Testing a 2-RDM bound against second-order perturbation theory: 8 electrons in 7 orbitals of morpholine with its C5–H14 bond stretched to 1.75 Å

Morpholine (C₄H₉NO, SMILES C1COCCN1, with its heavy atoms numbered from the left), with its C5–H14 bond stretched from 1.09 to 1.75 Å. Bond lengths in Å: C4–C5 1.53; C5–N 1.45. We keep 8 electrons in 7 localized RHF/6-31G* orbitals, and freeze the other 40. Filled in the mean field: 1 = σ(C5–N), 2 = σ(C4–C5), 3 = sp(N), 4 = σ(C5–H14). Empty: 5 = σ*(C5–H14), 6 = σ*(C4–C5), 7 = σ*(C5–N).

H = Σ h_pq E_pq + ½ Σ (pq|rs)(E_pq E_rs − δ_qr E_ps), where E_pq = a_p†a_q + b_p†b_q, and a and b annihilate up and down electrons. Our bounds are for this finite model, defined by these rounded integrals, with h_pq = h_qp, (pq|rs) = (qp|rs) = (rs|pq) and all others zero. Repulsion integrals under 15 were replaced by their mean field. All energies are in millihartree.
h11 = −4057, h22 = −3441, h33 = −3178, h44 = −2766, h55 = −2638, h66 = −2501, h77 = −3067, h12 = −126, h13 = −91, h14 = −69, h15 = −43, h16 = 53, h17 = −7, h23 = 95, h24 = −76, h25 = −50, h26 = 375, h27 = −116, h34 = −24, h35 = 34, h36 = −9, h37 = 107, h45 = −531, h46 = 47, h47 = −95, h56 = −56, h57 = 7, h67 = 5
(11|11) = 759, (11|22) = 395, (11|33) = 520, (11|44) = 334, (11|55) = 385, (11|66) = 398, (11|77) = 675, (22|22) = 719, (22|33) = 253, (22|44) = 343, (22|55) = 388, (22|66) = 634, (22|77) = 423, (33|33) = 710, (33|44) = 238, (33|55) = 259, (33|66) = 259, (33|77) = 503, (44|44) = 507, (44|55) = 500, (44|66) = 337, (44|77) = 349, (55|55) = 538, (55|66) = 385, (55|77) = 407, (66|66) = 612, (66|77) = 426, (77|77) = 661
(13|13) = 36, (15|15) = 16, (17|17) = 168, (24|24) = 16, (25|25) = 21, (26|26) = 151, (27|27) = 20, (37|37) = 30, (45|45) = 160, (56|56) = 21, (57|57) = 24, (67|67) = 24
(11|12) = 17, (11|17) = −45, (11|23) = −19, (11|26) = −88, (11|27) = 35, (11|37) = −32, (11|45) = 111, (11|47) = 27, (11|56) = 29, (11|67) = −16, (22|13) = −19, (22|16) = −26, (22|17) = 88, (22|36) = 26, (22|37) = −22, (22|45) = 115, (22|46) = −31, (22|57) = −26, (33|13) = 36, (33|17) = −135, (33|26) = −36, (33|27) = 23, (33|35) = −34, (33|36) = −44, (33|45) = 48, (33|47) = 21, (33|56) = 18, (33|57) = 16, (44|14) = 16, (44|15) = 22, (44|17) = 60, (44|24) = 23, (44|25) = 25, (44|26) = −64, (44|67) = 16, (55|15) = 17, (55|17) = 80, (55|24) = 18, (55|25) = 19, (55|26) = −89, (55|37) = −17, (55|45) = 17, (55|67) = 16, (66|16) = −19, (66|17) = 88, (66|36) = 25, (66|37) = −21, (66|45) = 115, (66|46) = −24, (66|57) = −19, (77|17) = −21, (77|26) = −101, (77|27) = 24, (77|37) = −25, (77|45) = 123, (77|47) = 19, (77|56) = 25
(13|37) = −25, (15|57) = 16, (16|67) = 15, (17|26) = −37, (17|35) = 16, (17|36) = 22, (17|45) = 40, (24|25) = 17, (24|26) = −16, (25|56) = −18, (26|45) = −43, (27|67) = −19, (47|57) = 17

To see why a bound on the energy E of the lowest singlet is loose, we weaken the correlation. Let F = Σ ε_p n_p, where ε is the diagonal of the Fock matrix, and replace H by F + λ(H − F). Does the bound get the energy right to second order in λ, and which conditions make it do so? The variational 2-RDM (two-electron reduced density matrix) lower bound, or bootstrap, is a semidefinite program. Its unknowns are the one- and two-body moments (expectation values), and it minimizes ⟨H⟩ under conditions that the true state meets. The moments that it finds, the minimizer, need not be those of any state. They can be taken real, and averaged over spin rotations. We start with the sum rules ⟨N⟩ = 8, ⟨E_pq N⟩ = 8⟨E_pq⟩ and ⟨S²⟩ = 0, and with ⟨O†O⟩ ≥ 0 for every O that removes two electrons (the P condition), adds two (Q) or moves one (G). At each step we try further conditions, shortlist them by their results, and from that list keep the cheapest that gains at least nine tenths as much as the best, as λ → 0 when we aim at weak coupling and otherwise at λ = 1.

For orbital 1, say, α1 = a1†a1, β1 = b1†b1, α1′ = 1 − α1, n1 = E11, m1 = 2 − n1, S1 is its spin, and z1 and s1 project on zero and single occupation. A configuration lists the number of electrons in each orbital. The upper bound comes from a trial state, here the lowest singlet eigenvector, at −16031.229. Its main configurations, with their weights rounded down, are 2222000 93.9%, 2220200 4.1%, 0222002 0.64%, 2022020 0.60%, 2121110 0.13%, 1221101 0.10%. Numbers are computed in floating point unless they are called proved. Proved bounds are rounded outwards. Unproved energies and gains can be off by 1 in their last digit, as we round them so that they add up. Working uses the printed numbers, an expectation value given without working uses the unrounded moments, and a 0 may be a small number rounded.

The ε_p = h_pp + Σ_i [2(pp|ii) − (pi|pi)], summed over filled i, are −836, −756, −482, −445, 229, 604 and 615. The mean-field determinant has ⟨H⟩ = −15961.
Second-order perturbation theory lowers the energy by λ² times the sum over excitations of a squared matrix element divided by the rise in F. That is 160²/1348 ≈ 18.99 for 44→55, 168²/2902 ≈ 9.73 for 11→77, 151²/2720 ≈ 8.38 for 22→66, 4·43²/2034 ≈ 3.64 for 24→56, 4·40²/2125 ≈ 3.01 for 14→57, 4·37²/2811 ≈ 1.95 for 12→67, 4·22²/2537 ≈ 0.76 for 13→67, 4·16²/2162 ≈ 0.47 for 13→57 and 0.91 for the rest, which add up to 47.84.

At λ = 1, ½ and ¼, the lowest singlet's energy less the determinant's, divided by λ², is −70.229, −56.315 and −51.632. The gaps that P, Q and G leave, divided by λ², are 3.036, 1.280 and 0.927. Their limit as λ → 0 comes from another semidefinite program, for the first- and second-order changes in the moments, and is 0.770. It isn't zero, so P, Q and G get even the second-order energy wrong.

Step 1. We aim at weak coupling, and look at λ = ¼, with the lowest eigenvector there as the trial state. We show a few of the moments, rounded, in units of 10⁻⁶. We mostly pick ones that differ a lot from the trial state's, or that a test below depends on.
moment | meaning | trial state | minimizer
m2 | holes in σ(C4–C5) | 626 | 632
z2 | σ(C4–C5) empty | 235 | 260
m2n5 | holes in σ(C4–C5) times electrons in σ*(C5–H14) | 142 | 641
n5n6 | electrons in σ*(C5–H14) times electrons in σ*(C4–C5) | 114 | 624
S2·S5 | spin correlation of σ(C4–C5) and σ*(C5–H14) | 0 | −55
E52² | a pair from σ(C4–C5) to σ*(C5–H14) | −5261 | −9380
E71E63 | electrons from σ(C5–N) to σ*(C5–N) and from sp(N) to σ*(C4–C5) | −8971 | −11472
Against the trial state, the minimizer changes the terms of H that move no electrons by +0.066. Among the others, it saves most on moving two electrons from σ(C5–N) and sp(N) to σ*(C4–C5) and σ*(C5–N) (−0.028), then a pair from σ(C4–C5) to σ*(C5–H14) (−0.022), then a pair from σ(C5–N) to σ*(C5–H14) (−0.021).
With K = n5 + n6 + n7 electrons excited, ⟨K(K − 1)⟩/⟨K⟩ would be 1 for double excitations alone. It is 1.00 in the trial state and 1.52 in the minimizer, whose excitations come in larger bunches.

To leading order, a double excitation's probability is the square of its amplitude, the moment that moves two electrons from given filled to given empty spin orbitals. So the sum of those squares, divided by half the number of excited electrons, should be at most 1 to that order. It is 0.999 in the trial state and 1.025 in the minimizer, which gets more amplitude than it pays for in excited electrons.

To find the numbered tests, we scan thousands of simple inequalities at the minimizer, and pick a few that it breaks, favouring short ones with a large estimated gain.

(1) X = β2′ + α6 − α2′ takes integer values, so X(X − 1) ≥ 0.
⟨½X(X − 1)⟩ = ⟨α2′ − α2′β2′ − α2′α6 + β2′α6⟩ = 316 − 260 − 316 + 244 = −16, which is impossible. The trial state gives 0.1.

(2) The spin of σ(C4–C5) can't pair fully with σ*(C5–H14) and σ*(C4–C5) at once. They have spin j ≤ 1, and its product with a spin ½ is at least −(j + 1)/2. So S2·(S5 + S6) ≥ −s2.
⟨s2 + S2·S5 + S2·S6⟩ = 112 + (−55) + (−107) = −50, which is impossible. The trial state gives 39.

Erdahl's T1 condition is ⟨O†O + OO†⟩ ≥ 0 for any sum O of products of three annihilators. The three-body terms cancel. T2 is like T1, but for products of a creator followed by two annihilators. T2′ extends T2 by letting each of its two squares add its own single annihilators, on any of the same orbitals, to O. Three sets in braces give the orbitals for each of O's three factors. Doublet or quartet limits O to that spin. We can ask that a few orbitals have a positive reduced density matrix, with only the electron numbers and spins that the other orbitals can complete. Its higher moments are new unknowns, shared with any other condition on those orbitals.
A condition's cost is its number of Lagrange multipliers: one for an equation or inequality, and r(r + 1)/2 for each spin block with r rows, which makes 3724 for P, Q and G.
Several candidates are chosen in advance, with each factor on all the filled or all the empty orbitals. They include two blocks of T2′ that we already expect, together, to get the second order right. To search for good orbitals for another condition, we estimate the gains of many choices at the λ that we look at, solve with up to three of the most promising, and list the best at that λ. Other candidates may just take the orbitals of a numbered test. In all we solve with 14 conditions, and list 13.
condition | cost | gap/λ² at 1 | at ½ | at ¼ | as λ → 0
(1) alone | 1 | 3.034 | 1.115 | 0.727 | 0.560
density matrix of {2,5,6} | 105 | 2.709 | 0.960 | 0.639 | 0.513
quartet T1 | 630 | 2.746 | 1.119 | 0.810 | 0.682
T1 on {1,2,3,4}{5,6,7}{5,6,7} | 744 | 2.835 | 1.075 | 0.740 | 0.607
T2 on {5,6,7}†{1,2,3,4}{1,2,3,4} | 1347 | 3.036 | 1.280 | 0.927 | 0.770
T2′ on {1,2,3,4}†{5,6,7}{5,6,7} | 1353 | 2.709 | 0.794 | 0.407 | 0.241
density matrices of {1,2,3,7} and {2,3,5,6} | 1804 | 2.129 | 0.531 | 0.214 | 0.085
T2 on {2,4,5,6}†{2,4,5}{2,5,6} | 1896 | 2.485 | 0.933 | 0.641 | 0.511
T2′ on {5,6,7}†{1,2,3,4}{1,2,3,4} | 2124 | 2.896 | 0.953 | 0.456 | 0.150
T1 on {4,5,6,7}{1,2,4,6,7}{1,2,5,6,7} | 2556 | 1.862 | 0.752 | 0.558 | 0.501
T2′ on {2,4,5,6}†{2,4,5}{2,4,5,6} | 2646 | 2.441 | 0.901 | 0.603 | 0.483
T2′ on {1,2,3,4}†{5,6,7}{5,6,7} plus T2′ on {5,6,7}†{1,2,3,4}{1,2,3,4} | 3477 | 2.571 | 0.687 | 0.263 | 0.000
T2 on {1,2,3,4}†{1,2,3,4}{5,6,7} | 5832 | 2.560 | 0.921 | 0.600 | 0.445
The cheapest that gets the second order right, to these digits, is T2′ on {1,2,3,4}†{5,6,7}{5,6,7} plus T2′ on {5,6,7}†{1,2,3,4}{1,2,3,4}. We keep T2′ on {1,2,3,4}†{5,6,7}{5,6,7} plus T2′ on {5,6,7}†{1,2,3,4}{1,2,3,4}.

Step 2. We aim at full strength, and look at λ = 1. The unit is now 10⁻⁴.
moment | meaning | trial state | minimizer
m2n5 | holes in σ(C4–C5) times electrons in σ*(C5–H14) | 35 | 188
m4n6 | holes in σ(C5–H14) times electrons in σ*(C4–C5) | 32 | 190
n5n6 | electrons in σ*(C5–H14) times electrons in σ*(C4–C5) | 31 | 199
E54² | a pair from σ(C5–H14) to σ*(C5–H14) | −4025 | −4077
E62E54 | electrons from σ(C4–C5) to σ*(C4–C5) and from σ(C5–H14) to σ*(C5–H14) | 736 | 819
Against the trial state, the minimizer changes the terms of H that move no electrons by +5.36. Among the others, it saves most on moving a pair from σ(C5–H14) to σ*(C5–H14) (−0.83), then two electrons from σ(C4–C5) and σ(C5–H14) to σ*(C5–H14) and σ*(C4–C5) (−0.72), then a pair from σ(C4–C5) to σ*(C4–C5) (−0.69).
⟨K(K − 1)⟩/⟨K⟩ is 1.61, against 1.06 in the trial state.

(3) This tests the amplitude for moving two electrons from σ(C4–C5) and σ*(C5–H14) to σ(C5–H14) and σ*(C4–C5) with the T1 operators u = b2a4a6, v = a2b5a6 and w = a2b2a5, writing (u,v) for ⟨u†v + vu†⟩.
(u,u) = ⟨β2α4α6 + β2′α4′α6′⟩ = ⟨α6 + β2′α4′ − β2′α6 − α4′α6⟩ = 89 + 40 − 76 − 51 = 2
(v,v) = ⟨α2β5α6 + α2′β5′α6′⟩ = ⟨α2′ − α2′β5 − α2′α6 + β5α6⟩ = 88 − 44 − 86 + 47 = 5
(w,w) = ⟨α2β2α5 + α2′β2′α5′⟩ = ⟨α5 + α2′β2′ − α2′α5 − β2′α5⟩ = 472 + 76 − 50 − 44 = 454
(u,v) = ⟨−a2†b5†b2a4⟩ = 7
(u,w) = ⟨−a4†a6†a5a2⟩ = −64
(v,w) = ⟨a6†b5†b2a5⟩ = 8
For O = 7u − 4v + w, (O,O) = 49(2) + 16(5) + 454 − 56(7) + 14(−64) − 8(8) = −720, which is impossible. The trial state gives 421.

Three-positivity is ⟨O†O⟩ ≥ 0 for every O with terms of degree one and three, with the three-body moments as new unknowns.
We solve with 8 conditions, and list 5.
condition | cost | gap/λ² at 1 | at ½ | at ¼ | as λ → 0
density matrix of {2,4,5,6} | 902 | 1.914 | 0.470 | 0.170 | 0.000
three-positivity on {1,4,7} | 1094 | 2.401 | 0.607 | 0.224 | 0.000
density matrices of {1,4,5,7} and {2,4,5,6} | 1804 | 1.578 | 0.344 | 0.105 | 0.000
T1 on {5,6,7}{1,2,3,4,6,7}{1,2,4,5,6,7} | 4501 | 1.363 | 0.382 | 0.150 | 0.000
T2 on {1,2,3,4}†{1,2,3,4}{5,6,7} | 5832 | 2.242 | 0.589 | 0.223 | 0.000
We keep T1 on {5,6,7}{1,2,3,4,6,7}{1,2,4,5,6,7}.

Step 3. We aim at full strength, and look at λ = 1.
moment | meaning | trial state | minimizer
m2n7 | holes in σ(C4–C5) times electrons in σ*(C5–N) | 14 | 68
n5n6 | electrons in σ*(C5–H14) times electrons in σ*(C4–C5) | 31 | 84
n6n7 | electrons in σ*(C4–C5) times electrons in σ*(C5–N) | 14 | 69
E54² | a pair from σ(C5–H14) to σ*(C5–H14) | −4025 | −4062
E71E54 | electrons from σ(C5–N) to σ*(C5–N) and from σ(C5–H14) to σ*(C5–H14) | −638 | −691
Against the trial state, the minimizer changes the terms of H that move no electrons by +2.90. Among the others, it saves most on moving a pair from σ(C5–H14) to σ*(C5–H14) (−0.58), then two electrons from σ(C5–N) and σ(C5–H14) to σ*(C5–H14) and σ*(C5–N) (−0.43), then two electrons from σ(C5–N) and sp(N) to σ*(C4–C5) and σ*(C5–N) (−0.37).
⟨K(K − 1)⟩/⟨K⟩ is 1.27, against 1.06 in the trial state.

We solve with 6 conditions, and list 5.
condition | cost | gap/λ² at 1 | at ½ | at ¼ | as λ → 0
T1 on {1,2,3,4}{5,6,7}{5,6,7} | 744 | 1.363 | 0.382 | 0.150 | 0.000
T2 on {5,6,7}†{1,2,3,4}{5,6,7} | 3294 | 1.363 | 0.382 | 0.150 | 0.000
three-positivity on {2,4,5,6} | 5732 | 1.244 | 0.328 | 0.123 | 0.000
all of T1 | 6958 | 0.900 | 0.224 | 0.081 | 0.000
quartet T2 on {1,2,3,4,5,7}†{1,3,4,5,6,7}{2,3,4,5,6,7} | 8001 | 1.038 | 0.286 | 0.111 | 0.000
We keep all of T1.

Step 4. We aim at full strength, and look at λ = 1.
moment | meaning | trial state | minimizer
m1m2 | holes in σ(C5–N) times holes in σ(C4–C5) | 11 | 44
m2n7 | holes in σ(C4–C5) times electrons in σ*(C5–N) | 14 | 50
n6n7 | electrons in σ*(C4–C5) times electrons in σ*(C5–N) | 14 | 50
E54² | a pair from σ(C5–H14) to σ*(C5–H14) | −4025 | −4052
E71E54 | electrons from σ(C5–N) to σ*(C5–N) and from σ(C5–H14) to σ*(C5–H14) | −638 | −696
Against the trial state, the minimizer changes the terms of H that move no electrons by +2.05. Among the others, it saves most on moving two electrons from σ(C5–N) and σ(C5–H14) to σ*(C5–H14) and σ*(C5–N) (−0.47), then a pair from σ(C5–H14) to σ*(C5–H14) (−0.42), then two electrons from σ(C4–C5) and σ(C5–H14) to σ*(C5–H14) and σ*(C4–C5) (−0.23).

We solve with 5 conditions, and list 4.
condition | cost | gap/λ² at 1 | at ½ | at ¼ | as λ → 0
density matrix of {1,2,6,7} | 902 | 0.825 | 0.191 | 0.064 | 0.000
T1 on {1,2,3,4}{1,2,3,4}{5,6,7} | 1347 | 0.900 | 0.224 | 0.081 | 0.000
T2 on {5,6,7}†{1,2,3,4}{5,6,7} | 3294 | 0.900 | 0.217 | 0.076 | 0.000
quartet T2 | 10878 | 0.723 | 0.139 | 0.037 | 0.000
We keep quartet T2.

At λ = 1 the gap is now 0.723, and the error in the second-order energy has gone from 0.770 to 0.000. Leaving out each addition in turn would lose 0.060, 0.000, 0.168 and 0.177 at λ = 1. For comparison, P, Q and G would leave 1.018 with all of T1 at a cost of 6958, or 0.075 with all of T2′ at a cost of 74781.

For the conditions that we kept, the Lagrange multipliers write H as a constant plus terms with nonnegative expectation values (a sum-of-squares certificate, too long to print). Rounding them and the trial state, checking in exact arithmetic and rounding the result outwards proves −16031.953 ≤ E ≤ −16031.229.
Evaluating the certificate in the trial state shows where the remaining gap is, rounded so as to add up: 0.003 in P, 0.051 in Q, 0.327 in G, 0.052 in T2′ on {1,2,3,4}†{5,6,7}{5,6,7} plus T2′ on {5,6,7}†{1,2,3,4}{1,2,3,4}, 0.138 in all of T1 and 0.152 in quartet T2. The other condition has under 0.001.